Quantum Max Cut on a polyhedron of 8 triangles and 3 hexagons

On 12 qubits, hᵢⱼ = (1 − SWAPᵢⱼ)/2 projects on a singlet. Bound the top eigenvalue λ of Σ hᵢⱼ over the 21 edges 1–2, 1–8, 1–10, 2–3, 2–4, 3–4, 3–5, 3–12, 4–5, 4–6, 5–6, 5–12, 6–7, 7–8, 7–9, 8–9, 8–10, 9–10, 9–11, 10–11, 11–12.

Bounds are rounded outwards (lower ones down, upper ones up). Percentages come from the printed bounds, and the share of λ that the matching achieves is rounded down.

Any state's score bounds λ from below. A maximum cut, {1,4,5,7,9,10,12} | {2,3,6,8,11}, misses 1–10, 2–3, 4–5, 5–12, 7–9, 9–10, and scores 15/2 as a product state. Singlets on the matching 1–2, 3–12, 4–5, 6–7, 8–10, 9–11 leave 1/4 on the other edges, and score 6 + 15/4 = 9.75.

From above, a star of d edges has Σh ≤ (d+1)/2, so the positive parts of 2⟨h⟩ − 1 form a fractional matching. Its dual, yᵢ + yⱼ ≥ 1 with y = 1/2 on every vertex, gives λ ≤ (21 + 6)/2 = 13.5.

Squares of Hermitian operators are nonnegative, and expand by h² = h and {hᵢⱼ, hᵢₖ} = (hᵢⱼ + hᵢₖ − hⱼₖ)/2. Images are under the 12 symmetries generated by (3 4)(6 12)(7 11)(8 10), (1 2)(3 8)(4 10)(5 9)(6 11)(7 12) and (1 12 7 2 11 6)(3 9 4 10 5 8).
  (9 − 6h₁,₂ − 4(h₁,₈ + h₁,₁₀))² = 81 − 48h₁,₂ − 36(h₁,₈ + h₁,₁₀) − 12(h₂,₈ + h₂,₁₀) − 8h₈,₁₀, weight 3, 6 images
  (3 − 2(h₁,₈ + h₁,₁₀ + h₈,₁₀))² = 9 − 6(h₁,₈ + h₁,₁₀ + h₈,₁₀), weight 30, 6 images
  (3 − 2(h₃,₄ + h₃,₅ + h₄,₅))² = 9 − 6(h₃,₄ + h₃,₅ + h₄,₅), weight 14, 2 images
The weighted sum is ≥ 0, with constant 6×3×81 + 6×30×9 + 2×14×9 = 3330. Dropping non-edges, each coefficient of −h should reach 288:
  1–2, 6–7, 11–12: 2×3×48 = 288
  12 edges like 1–8: 3×36 + 30×6 = 288
  3–4, 3–5, 4–5, 8–9, 8–10, 9–10: 3×8 + 30×6 + 14×6 = 288
So λ ≤ 3330/288 = 11.5625.

Diagonalization certifies 10.76894 ≤ λ ≤ 10.76895. Measured from the lower end, the stars are 25% off and these squares 7.4%. At level k of a hierarchy, a semidefinite program finds the best sum of squares of degree-k polynomials in Paulis or swaps:
  Pauli level 1 (10 moments): λ ≤ 14.2501, 32% off
  swap level 1 (160 moments): λ ≤ 11.1549, 3.6% off
  Pauli level 2 (160 moments, 0.1 s): λ ≤ 10.9148, 1.4% off
  swap level 1 plus products of two edges (756 moments, 1 s): λ ≤ 10.76901, <0.001% off

Uncertified ⟨h⟩ at swap level 1 (in brackets, the top eigenstate), for one edge of each symmetry class: 0.76 (0.77) on 1–2, 0.49 (0.46) on 1–8, 0.49 (0.50) on 3–4.

Total spin 6 scores 0. For each lower total spin S, the top eigenvalue, and its bound from swap level 1 with ⟨hS²⟩ = S(S+1)⟨h⟩ imposed:
  S = 5, irrep [11,1], dimension 12 − 1 = 11: x/2 ≈ 2.809, where x² − 9x + 19 = 0; bound 3.135
  S = 4, irrep [10,2], dimension 66 − 12 = 54: 5.483; bound 5.938
  S = 3, irrep [9,3], dimension 220 − 66 = 154: 7.583; bound 8.103
  S = 2, irrep [8,4], dimension 495 − 220 = 275: 9.236; bound 9.718
  S = 1, irrep [7,5], dimension 792 − 495 = 297: 10.258; bound 10.794
  S = 0, irrep [6,6], dimension 924 − 792 = 132: 10.769; bound 11.152
Only S = 0 and 1 have bounds reaching λ.

By the printed squares alone, the matching achieves 9.75/11.5625 ≥ 84.3% of λ.